A particle in a floor plan of eight rectangles

· A · · ·
B C D E F
· G H · ·

The columns are 2, 4, 1, 3 and 2 wide, and the rows, from the top, 1, 1 and 3 high. Bound the lowest eigenvalue λ of the continuum −∇² in the lettered region, with ψ = 0 on its walls. Then bound the probabilities of some well-occupied rectangles.

Bounds, including those on probabilities, are rounded outwards (lower ones down, upper ones up). Gaps and the probabilities' ranges come from the printed bounds.

Enlarging the region lowers λ, so the enclosing 12×5 box gives λ ≥ π²(1/144 + 1/25) ≥ 0.4633. Rounding it into a disc of the same area 31 also lowers it (Faber–Krahn), so λ ≥ 2.4048²π/31 ≥ 0.5860. Along a wall-to-wall chord of length ℓ, the kinetic energy is at least π²/ℓ² per unit probability. Summed over the axis-parallel chords through a point, 1/ℓ² is 1/144 + 1/25 = 169/3600 in C; 1/144 + 1/16 = 5/72 in D; 1/25 + 1/25 = 2/25 in G; 1/25 + 1/16 = 41/400 in A and H; 1/144 + 1 = 145/144 in B, E and F. So λ ≥ 169π²/3600 ≥ 0.4633.

The inscribed 4×5 rectangle ACG gives λ ≤ 41π²/400 ≤ 1.012. A better trial state mixes the normalized ground states of two rectangles, each extended by zero: u₁ on ACG (4×5, level 1.012) and u₂ on CDGH (5×4, level 1.012). Where they overlap, (∫uᵢuⱼ, ∫∇uᵢ·∇uⱼ) is (0.864, 0.683) for u₁u₂. These are rounded to the safe side, and ψ = u₁ + u₂ has ∫ψ² ≥ 3.728 and ∫|∇ψ|² ≤ 3.39, so λ ≤ 0.9094.

Hersch's method gives each shared edge its own number p, and adds p∫ψ² over that edge to the energy on one side and −p∫ψ² on the other, which changes nothing in total. Each rectangle then separates into intervals with these Robin coefficients at their ends (∞ at walls), and λ is at least the lowest rectangle's level. The table gives each interval's two coefficients and its ground state, with rounded constants and coordinates measured within the rectangle, and adds up the exact levels, each rounded down.

rectangle | x ends: ground state | y ends: ground state | level ≥
A | (∞, ∞): sin(πx/4) | (−0.94, ∞): sin(0.422(1−y)) | 0.616 + 0.177 = 0.793
B | (∞, −3.01): sinh(3.01x) | (∞, ∞): sin(πy) | −9.060 + 9.869 = 0.809
C | (3.01, 1.18): sin(0.615x + 0.20) | (−0.21, 0.94): cos(0.653y + 0.31) | 0.378 + 0.425 = 0.803
D | (−1.18, 3.01): sinh(1.05(1−x) + 0.36) | (−0.27, ∞): sin(1.38(1−y)) | −1.097 + 1.896 = 0.799
E | (−3.01, 3.01): exp(−3.01x) | (∞, ∞): sin(πy) | −9.061 + 9.869 = 0.808
F | (−3.01, ∞): sinh(3.01(2−x)) | (∞, ∞): sin(πy) | −9.060 + 9.869 = 0.809
G | (∞, 0.87): sin(0.629x) | (∞, 0.21): sin(0.631y) | 0.395 + 0.397 = 0.792
H | (−0.87, ∞): sin(0.616(1−x)) | (∞, 0.27): sin(0.654y) | 0.380 + 0.427 = 0.807

Hence λ ≥ 0.792, set by G. Subdividing tightens this. Each row below uses the optimal p on its grid for the lower bound, and Rayleigh–Ritz with piecewise biquadratic functions for the upper one. Graded parts grow as 1:3:5:… from both ends.

parts per side | numbers p | functions | lower | upper | gap/upper | time
1 | 8 | 17 | 0.796 | 0.831 | 4.2% | 5 ms
2 equal | 48 | 97 | 0.801 | 0.821 | 2.4% | 10 ms
4 equal | 224 | 449 | 0.8073 | 0.8173 | 1.2% | 20 ms
8 equal | 960 | 1921 | 0.8112 | 0.8161 | 0.60% | 70 ms
8 graded | 960 | 1921 | 0.8135 | 0.8155 | 0.25% | 80 ms
16 graded | 3968 | 7937 | 0.81477 | 0.81538 | 0.075% | 0.4 s

The certificate's 0.792 closes 90% of the gap between Faber–Krahn's 0.5860 and the upper bound 0.81538.

Add a potential ±v where the ground state has probability P. As a trial state it gives λ(±v) ≤ λ ± vP, so with λ ≤ 0.81538, Hersch's lower bounds on λ(+v) and λ(−v) confine P.

place | v | λ(+v) ≥ | λ(−v) ≥ | proved range of P | best trial state
G | 0.1 | 0.88232 | 0.74436 | 66.9% to 71.1% | 69.1%
C | 0.1 | 0.83701 | 0.79037 | 21.6% to 25.1% | 23.3%
A | 0.2 | 0.82179 | 0.80626 | 3.2% to 4.6% | 3.9%
H | 0.5 | 0.82853 | 0.79655 | 2.6% to 3.8% | 3.1%